Random isotopes in a harmonic zincblende lattice: the zero-point energy

Atoms of mass 1 on the infinite zincblende lattice (the diamond net, with A and B sites alternating) have one displacement x each. An A site (1/2 of all) has 4 neighbours, and a B site has 4 neighbours. A bond costs ½K(x_i − x_j)², with K = 1. Independently, with probability 1/4, each A atom has its mass multiplied by 1/2.
Bound the quantum ground-state energy per atom, e, with ħ = 1.

Bounds and ranges, including those in percent, are rounded outwards (lower ends down, upper ends up). Gaps and other percentages come from the printed bounds.

Let ξ = 1 or 2 be the factor on an A atom's inverse mass, so that ξ_k = ⟨ξᵏ⟩ = 5/4, 7/4, 11/4, 19/4. With D the force-constant matrix in mass-weighted coordinates, e = ½ tr √D per atom. This is 0.9617544 to 0.9618074 if every ξ = 1, and 1.1623576 to 1.1624210 if every ξ = 2. It is jointly concave in the ξ's and, as a trace norm, jointly convex in their square roots. By Jensen's inequality, the uniform crystal with ξ = 5/4 gives e ≤ 1.018702, and that with ξ = 1.217 ≤ ⟨√ξ⟩² gives e ≥ 1.011470. With Φ the force constants, D has the spectrum of D′ = √Φ M⁻¹ √Φ, which is linear in the ξ's. Raising one ξ lowers D′^(−1/2), and with it the slope of e in any other, so e is also concave in the probability. Two pure domains thus give e ≥ 3/4 × 0.9617544 + 1/4 × 1.1623576 ≥ 1.011905.

At most μ₀ = 1 mode per atom can have ω > 0. The moments μ_k = tr Dᵏ per atom are sums over closed walks on the atoms. Staying has the weight 4/m on A and 4/m on B, and stepping along a bond −K/m. Using one A atom j times brings a factor ξ_j:
μ₁ = 2 + 2ξ₁ = 9/2
μ₂ = 8 + 4ξ₁ + 8ξ₂ = 27
μ₃ = 32 + 24ξ₁ + 24ξ₂ + 32ξ₃ = 192
μ₄ = 128 + 128ξ₁ + 144ξ₂ + 12ξ₁² + 128ξ₃ + 128ξ₄ = 6075/4

Now 2e sums ω over the modes, and μ_k sums ω²ᵏ. By Hölder's inequality, e ≤ ½√(μ₀μ₁) ≤ 1.0607 and e ≥ ½√(μ₁³/μ₂) ≥ 0.9185. Polynomials that are nonnegative for ω ≥ 0 and have no odd power beyond ω, summed over the modes, do better:
(ω − 1.5)²(ω − 3)²(ω² + 9ω + 24.75) = ω⁶ − 27ω⁴ + 379.6875ω² − 820.125ω + 501.1875 ≥ 0, so 1640.25e ≤ 501.1875μ₀ + 379.6875μ₁ − 27μ₂ + μ₃, or e ≤ 1.0199.
ω(ω − 2)²(ω − 3)²(31ω³ + 310ω² + 1111ω + 1500) = 31ω⁸ − 842ω⁶ + 8623ω⁴ − 50004ω² + 54000ω ≥ 0, so 108000e ≥ 50004μ₁ − 8623μ₂ + 842μ₃ − 31μ₄, or e ≥ 0.9887.

Such polynomials with n double roots need the moments up to μ_2n, and the best roots are Gauss nodes. The moments are exact, from an expansion in the fluctuations of ξ with the listed number of terms.
n | μ_2n/μ_(2n−1) | terms | e ≥ | e ≤ | gap/upper bound | seconds from n − 1 to n
2 | 7.91 | 53 | 0.9898 | 1.0189 | 2.9% | 0.001
3 | 8.89 | 257 | 1.0058 | 1.0138 | 0.79% | 0.002
4 | 9.38 | 956 | 1.0090 | 1.0127 | 0.37% | 0.003
5 | 9.63 | 3896 | 1.01054 | 1.01231 | 0.17% | 0.008
6 | 9.77 | 13653 | 1.01119 | 1.01215 | 0.095% | 0.02
8 | 9.93 | 183465 | 1.01166 | 1.01204 | 0.038% | 0.4
10 | 10.0 | 2397601 | 1.011828 | 1.011994 | 0.016% | 9
The moments haven't caught up with the lower bound from uniform crystals, and 1.011905 ≤ e ≤ 1.011994.

The random mixture lies at most 0.0088% above two pure domains. At other probabilities, with n = 9 or the domains for the lower bound:
probability | μ₁ | μ₂ | e ≥ | e ≤ | excess over domains
0.1 | 4.2 | 22.8 | 0.981814 (domains) | 0.981907 | at most 0.0094%
0.5 | 5 | 34 | 1.062056 (domains) | 1.062164 | at most 0.011%
0.75 | 5.5 | 41 | 1.112206 (domains) | 1.112310 | at most 0.0093%
0.9 | 5.8 | 45.2 | 1.142297 (domains) | 1.142392 | at most 0.0083%